Pair creation of bosons on a graph of six sites and six bonds

The a are boson annihilation operators. Enclose the lowest eigenvalue E₀ of
  (a) H = 9a₁†a₁ + 8a₂†a₂ + 9a₃†a₃ + 7a₄†a₄ + 8a₅†a₅ + 8a₆†a₆ + (2a₁a₂ + 2a₂a₃ + 2a₂a₄ + 3a₄a₅ + 3a₄a₆ − 2a₅a₆ + h.c.)
  (b) H = 10a₁†a₁ + 10a₂†a₂ + 10a₃†a₃ + 10a₄†a₄ + 6a₅†a₅ + 6a₆†a₆ + (a₁a₂ + a₂a₃ + 2a₂a₄ + 2a₄a₅ + 2a₄a₆ + a₅a₆ + h.c.)
  (c) H = 7a₁†a₁ + 7a₂†a₂ + 7a₃†a₃ + 7a₄†a₄ + 7a₅†a₅ + 7a₆†a₆ + (2a₁a₂ + 2a₂a₃ − 2a₂a₄ + a₄a₅ + a₄a₆ + 2a₅a₆ + h.c.)

Bounds are rounded outwards (lower ones down, upper ones up). Percentages come from the rounded numbers as printed.

(a) Write |A|² for A†A, and share each pair term between the squares of its two sites:
  |8a₁ + a₂†|² = 1 + 64a₁†a₁ + a₂†a₂ + (8a₁a₂ + h.c.)
  |2a₁† + 12a₂ + 2a₃† + a₄†|² = 9 + 4a₁†a₁ + 144a₂†a₂ + 4a₃†a₃ + a₄†a₄ + (24a₁a₂ + 4a₃†a₁ + 2a₄†a₁ + 24a₂a₃ + 12a₂a₄ + 2a₄†a₃ + h.c.)
  |a₂† + 8a₃|² = 1 + a₂†a₂ + 64a₃†a₃ + (8a₂a₃ + h.c.)
  |a₂† + 4a₄ + a₅† + a₆†|² = 3 + a₂†a₂ + 16a₄†a₄ + a₅†a₅ + a₆†a₆ + (4a₂a₄ + a₅†a₂ + a₆†a₂ + 4a₄a₅ + 4a₄a₆ + a₆†a₅ + h.c.)
  |3a₄† + 12a₅ − 2a₆†|² = 13 + 9a₄†a₄ + 144a₅†a₅ + 4a₆†a₆ + (36a₄a₅ − 6a₆†a₄ − 24a₅a₆ + h.c.)
  |3a₄† − 2a₅† + 12a₆|² = 13 + 9a₄†a₄ + 4a₅†a₅ + 144a₆†a₆ − (6a₅†a₄ − 36a₄a₆ + 24a₅a₆ + h.c.)
Subtracting these from H with weights 1/8, 1/24, 1/8, 3/8, 1/24, 1/24 leaves R, where
  24R = −68 + 20a₁†a₁ + 33a₂†a₂ + 20a₃†a₃ + 5a₄†a₄ + 35a₅†a₅ + 35a₆†a₆ − (4a₃†a₁ + 2a₄†a₁ + 9a₅†a₂ + 9a₆†a₂ + 2a₄†a₃ − 6a₅†a₄ − 6a₆†a₄ + 9a₆†a₅ + h.c.).
The quadratic part of 24R is (1/5)|10a₁ − 2a₃ − a₄|² + (3/10)|8a₃ − a₄|² + (1/2)|3a₄ + 4a₅ + 4a₆|² + (3/11)|11a₂ − 3a₅ − 3a₆|² + (2/1485)|135a₅ − 107a₆|² + (1232/135)|a₆|², so E₀ ≥ −17/6 ≥ −2.8334.

For an upper bound, take (16 − 2a₁†a₂† − 2a₂†a₃† − 2a₂†a₄† − 3a₄†a₅† − 3a₄†a₆† + 2a₅†a₆†)|0⟩. With amplitudes v₀ and vᵢⱼ, pair couplings g and frequencies ω, the energy is 2v₀Σ gᵢⱼvᵢⱼ + Σ (ωᵢ + ωⱼ)vᵢⱼ² over the squared norm. So ⟨H⟩ = [32·(−34) + 17·4 + 17·4 + 15·4 + 15·9 + 15·9 + 16·4]/290 = −279/145 ≤ −1.9241.

Hence −2.8334 ≤ E₀ ≤ −1.9241, a gap of 47% of the trial energy's depth below the vacuum (at 0). Numerically (uncertified) E₀ ≈ −2.4833, so the upper bound has 61% of the slack.

(b) Take
  |18a₁ + a₂†|² = 1 + 324a₁†a₁ + a₂†a₂ + (18a₁a₂ + h.c.)
  |a₁† + 18a₂ + a₃† + 2a₄†|² = 6 + a₁†a₁ + 324a₂†a₂ + a₃†a₃ + 4a₄†a₄ + (18a₁a₂ + a₃†a₁ + 2a₄†a₁ + 18a₂a₃ + 36a₂a₄ + 2a₄†a₃ + h.c.)
  |a₂† + 18a₃|² = 1 + a₂†a₂ + 324a₃†a₃ + (18a₂a₃ + h.c.)
  |2a₂† + 18a₄ + 3a₅† + 3a₆†|² = 22 + 4a₂†a₂ + 324a₄†a₄ + 9a₅†a₅ + 9a₆†a₆ + (36a₂a₄ + 6a₅†a₂ + 6a₆†a₂ + 54a₄a₅ + 54a₄a₆ + 9a₆†a₅ + h.c.)
  |a₄† + 10a₅ + a₆†|² = 2 + a₄†a₄ + 100a₅†a₅ + a₆†a₆ + (10a₄a₅ + a₆†a₄ + 10a₅a₆ + h.c.)
  |a₄† + a₅† + 10a₆|² = 2 + a₄†a₄ + a₅†a₅ + 100a₆†a₆ + (a₅†a₄ + 10a₄a₆ + 10a₅a₆ + h.c.)
Subtracting these from H with weights 1/36, 1/36, 1/36, 1/36, 1/20, 1/20 leaves R, where
  180R = −186 + 175a₁†a₁ + 150a₂†a₂ + 175a₃†a₃ + 142a₄†a₄ + 126a₅†a₅ + 126a₆†a₆ − (5a₃†a₁ + 10a₄†a₁ + 30a₅†a₂ + 30a₆†a₂ + 10a₄†a₃ + 9a₅†a₄ + 9a₆†a₄ + 45a₆†a₅ + h.c.).
Its quadratic part is diagonally dominant, hence nonnegative, so E₀ ≥ −31/30 ≥ −1.0334.

For an upper bound, take (16 − a₁†a₂† − a₂†a₃† − 2a₂†a₄† − 2a₄†a₅† − 2a₄†a₆† − a₅†a₆†)|0⟩. So ⟨H⟩ = [32·(−15) + 20 + 20 + 20·4 + 16·4 + 16·4 + 12]/271 = −220/271 ≤ −0.8118.

Hence −1.0334 ≤ E₀ ≤ −0.8118, a gap of 27% of the trial energy's depth below the vacuum (at 0). Numerically E₀ ≈ −0.9259, so the upper bound has 51% of the slack.

(c) Take
  |6a₁ + a₂†|² = 1 + 36a₁†a₁ + a₂†a₂ + (6a₁a₂ + h.c.)
  |a₁† + 6a₂ + a₃† − a₄†|² = 3 + a₁†a₁ + 36a₂†a₂ + a₃†a₃ + a₄†a₄ + (6a₁a₂ + a₃†a₁ − a₄†a₁ + 6a₂a₃ − 6a₂a₄ − a₄†a₃ + h.c.)
  |a₂† + 6a₃|² = 1 + a₂†a₂ + 36a₃†a₃ + (6a₂a₃ + h.c.)
  |−2a₂† + 12a₄ + a₅† + a₆†|² = 6 + 4a₂†a₂ + 144a₄†a₄ + a₅†a₅ + a₆†a₆ − (24a₂a₄ + 2a₅†a₂ + 2a₆†a₂ − 12a₄a₅ − 12a₄a₆ − a₆†a₅ + h.c.)
  |a₄† + 12a₅ + 2a₆†|² = 5 + a₄†a₄ + 144a₅†a₅ + 4a₆†a₆ + (12a₄a₅ + 2a₆†a₄ + 24a₅a₆ + h.c.)
  |a₄† + 2a₅† + 12a₆|² = 5 + a₄†a₄ + 4a₅†a₅ + 144a₆†a₆ + (2a₅†a₄ + 12a₄a₆ + 24a₅a₆ + h.c.)
Subtracting these from H with weights 1/6, 1/6, 1/6, 1/24, 1/24, 1/24 leaves R, where
  24R = −36 + 20a₁†a₁ + 12a₂†a₂ + 20a₃†a₃ + 18a₄†a₄ + 19a₅†a₅ + 19a₆†a₆ − (4a₃†a₁ − 4a₄†a₁ − 2a₅†a₂ − 2a₆†a₂ − 4a₄†a₃ + 2a₅†a₄ + 2a₆†a₄ + a₆†a₅ + h.c.).
Its quadratic part is diagonally dominant, hence nonnegative, so E₀ ≥ −3/2 = −1.5.

For an upper bound, take (15 − 2a₁†a₂† − 2a₂†a₃† + 2a₂†a₄† − a₄†a₅† − a₄†a₆† − 2a₅†a₆†)|0⟩. So ⟨H⟩ = [30·(−18) + 14·4 + 14·4 + 14·4 + 14 + 14 + 14·4]/243 = −32/27 ≤ −1.1851.

Hence −1.5 ≤ E₀ ≤ −1.1851, a gap of 27% of the trial energy's depth below the vacuum (at 0). Numerically E₀ ≈ −1.3679, so the upper bound has 58% of the slack.